A lower bound worked in full for H₃NS⁺ with N–H1 at 1.5 Å, (3e, 3o)

The model geometry is C3v, with these bond lengths in Å: N–S 1.80; each N–H 1.03. Angle: H1–N–H2 108°. From there N–H1 is set to 1.5 Å, the pieces moving rigidly. H is the Coulomb Hamiltonian of 3 electrons in the 3 natural orbitals of a ²A″ CASSCF/cc-pVDZ solution, with 11 inner orbitals (9 a′, 2 a″) kept full.

Orbitals (Cs labels; main atomic weights):
1 (a′): σ(N–H1); N 2p 57%, H1 1s 35%
2 (a″): S 3p
3 (a′): σ*(N–H1); H1 1s 62%, N 2p 28%

With E_pq = Σ_σ a†_pσ a_qσ, and leaving out the constant energy of the nuclei and inner orbitals, H = Σ h_pq E_pq + ½ Σ (pq|rs)(E_pq E_rs − δ_qr E_ps). The integrals below, rounded to whole millihartrees (mEh), define this finite model, whose lower bounds say nothing about the continuum. Those not related to them by permutation symmetry are zero.
h₁₁ = −1666, h₂₂ = −1162, h₃₃ = −1209, h₁₃ = −104
(11|11) = 590, (22|22) = 488, (33|33) = 636, (11|22) = 237, (11|33) = 586, (22|33) = 221
(12|12) = 1, (13|13) = 189, (23|23) = 1
(11|13) = 55, (12|23) = 1, (13|22) = 37, (13|33) = 5

Enclose its lowest doublet energy E by a trial state and a certificate short enough to check.

Energy bounds are rounded outwards (lower ones down, upper ones up), and floors on eigenvalues and the certificate's constant are rounded down. Gaps come from the printed energies.

The determinant Φ with occupations |210⟩ has E₀ = 2h₁₁ + h₂₂ + (11|11) + 2(11|22) − (12|12) = −3431. These orthogonal functions have its spin:
E₃₁²Φ/2, with coupling to Φ (13|13) = 189, lies −2h₁₁ + 2h₃₃ − (11|11) + (33|33) − 2(11|22) + 2(22|33) + (12|12) − (23|23) = 928 above it
On Φ and these, H − E₀ has the lower triangle [0; 189, 928]. The coefficients 1, −0.2 give E ≤ −3431 − 38.48/1.04 ≤ −3468.00. Full CI, which is numerically exact, gives E ≤ −3468.023, so the correlation energy E₀ − E is 37.023 mEh.

On 3 electrons, H is a sum over pairs of K = (h + h′)/2 + v, where h and h′ act on the pair's two electrons and v is their repulsion. A doublet has on average 1.5 singlet and 1.5 triplet pairs. Each costs at least K's lowest eigenvalue for its spin (the D condition). The normalized pair 11 has 2×(−1666)/2 + 590 = −1076.0, and 12 has (−1666 − 1162)/2 + 237 ± 1. Here are K's blocks, as rounded lower triangles, each with a floor on its eigenvalues that was proved by exact elimination.
Singlet 11, 13, 22, 33: [−1076.0; 4.2, −662.5; 1.0, 1.4, −674.0; 189.0, −66.5, 1.0, −573.0] ≥ −1140.5
Singlet 12, 23: [−1176.0; −14.0, −963.5] ≥ −1177.0
Triplet 12, 23: [−1178.0; 16.0, −965.5] ≥ −1179.2
Triplet 13: −1040.5
So E ≥ −1.5×1177.0 − 1.5×1179.2 = −3534.3, a gap of 179% of the correlation energy.

Holes give the Q condition. The full shell has the Fock elements F₁₁ = −1666 + 590 + 2×237 − 1 + 2×586 − 189 = 380, F₂₂ = −1162 + 488 + 2×237 − 1 + 2×221 − 1 = 240, F₃₃ = −1209 + 636 + 2×586 − 189 + 2×221 − 1 = 851 and F₁₃ = 29, and the energy tr(h + F) = −2566. Its 3 holes have −F for h and the same repulsion, and form 1.5 singlet and 1.5 triplet pairs.
Singlet 11, 13, 22, 33: [210.0; 57.3, 159.5; 1.0, 1.4, 248.0; 189.0, −13.4, 1.0, −215.0] ≥ −289.4
Singlet 12, 23: [−72.0; 23.5, −323.5] ≥ −325.7
Triplet 12, 23: [−74.0; −21.5, −325.5] ≥ −327.4
Triplet 13: −218.5
So E ≥ −2566 − 1.5×325.7 − 1.5×327.4 ≥ −3545.7, a gap of 210%.

Subtracting squares first does better. Let γ_pq = ⟨E_pq⟩ and Γ_pq,rs = Σ_στ ⟨a†_pσ a†_qτ a_sτ a_rσ⟩ = Γ_qp,sr = Γ_rs,pq in a real state, so that ⟨H⟩ = Σ h_pq γ_pq + ½ Σ (pr|qs) Γ_pq,rs. ‖B‖² is ⟨B†B⟩ summed over any spin components, and σ_pq = a†_p σ a_q with Pauli's matrices.
s₁ = ‖E₂₂ − 0.16E₁₃ − 0.03E₃₁ − 1‖² = 1 + 0.0009γ₁₁ − γ₂₂ + 0.0256γ₃₃ + 0.38γ₁₃ + 0.0265Γ₁₃,₃₁ + Γ₂₂,₂₂ + 0.0096Γ₁₁,₃₃ − 0.38Γ₁₂,₃₂
s₂ = ‖σ₁₃ − 0.2σ₃₁‖² = 0.12γ₁₁ + 3γ₃₃ − 2.08Γ₁₃,₁₃ − 1.04Γ₁₃,₃₁ + 1.2Γ₁₁,₃₃
s₃ = ‖E₁₃ + 0.2E₃₁ + 0.08E₂₂ − 0.08‖² = 0.0064 + 0.04γ₁₁ − 0.0064γ₂₂ + γ₃₃ − 0.192γ₁₃ + 1.04Γ₁₃,₃₁ + 0.0064Γ₂₂,₂₂ + 0.4Γ₁₁,₃₃ + 0.192Γ₁₂,₃₂

In ⟨H⟩ − 177.8s₁ − 133.5s₂ − 28s₃, these coefficients change:
constant: −177.8 − 0.0064×28 ≥ −177.98
γ₁₁: −1666 − 0.0009×177.8 − 0.12×133.5 − 0.04×28 ≈ −1683.3
γ₂₂: −1162 + 177.8 + 0.0064×28 ≈ −984.02
γ₃₃: −1209 − 0.0256×177.8 − 3×133.5 − 28 ≈ −1642.05
γ₁₃: −208 − 0.38×177.8 + 0.192×28 ≈ −270.19
Γ₁₃,₁₃: 586 + 2.08×133.5 = 863.68
Γ₁₃,₃₁: 189 − 0.0265×177.8 + 1.04×133.5 − 1.04×28 ≈ 294.01
Γ₂₂,₂₂: 244 − 177.8 − 0.0064×28 ≈ 66.02
Γ₁₁,₃₃: 189 − 0.0096×177.8 − 1.2×133.5 − 0.4×28 ≈ 15.89
Γ₁₂,₃₂: 74 + 0.38×177.8 − 0.192×28 ≈ 136.19
Sharing each, unrounded, among its equal moments gives new integrals, and a new K.
Singlet 11, 13, 22, 33: [−1093.30; −17.74, −504.99; 1.00, 1.41, −851.98; 15.89, −88.45, 1.00, −1006.05] ≥ −1096.12
Singlet 12, 23: [−1095.66; 1.55, −1091.04] ≥ −1096.14
Triplet 12, 23: [−1097.66; 0.45, −1093.04] ≥ −1097.71
Triplet 13: at least −1093.01
So E ≥ −177.98 − 1.5×1096.14 − 1.5×1097.71 ≥ −3468.76, a gap of 2.0%, and with the short trial state −3468.76 ≤ E ≤ −3468.00.

What each square buys, with the weights optimized afresh each time:
square | E ≥ with those up to it | E ≥ with all but it
s₁ | −3495.5 | −3534.2
s₂ | −3471.0 | −3488.3
s₃ | −3468.8 | −3471.0

A semidefinite program over all squares of aa, a†a† and a†a (DQG) certifies −3468.025 (within 0.002 mEh).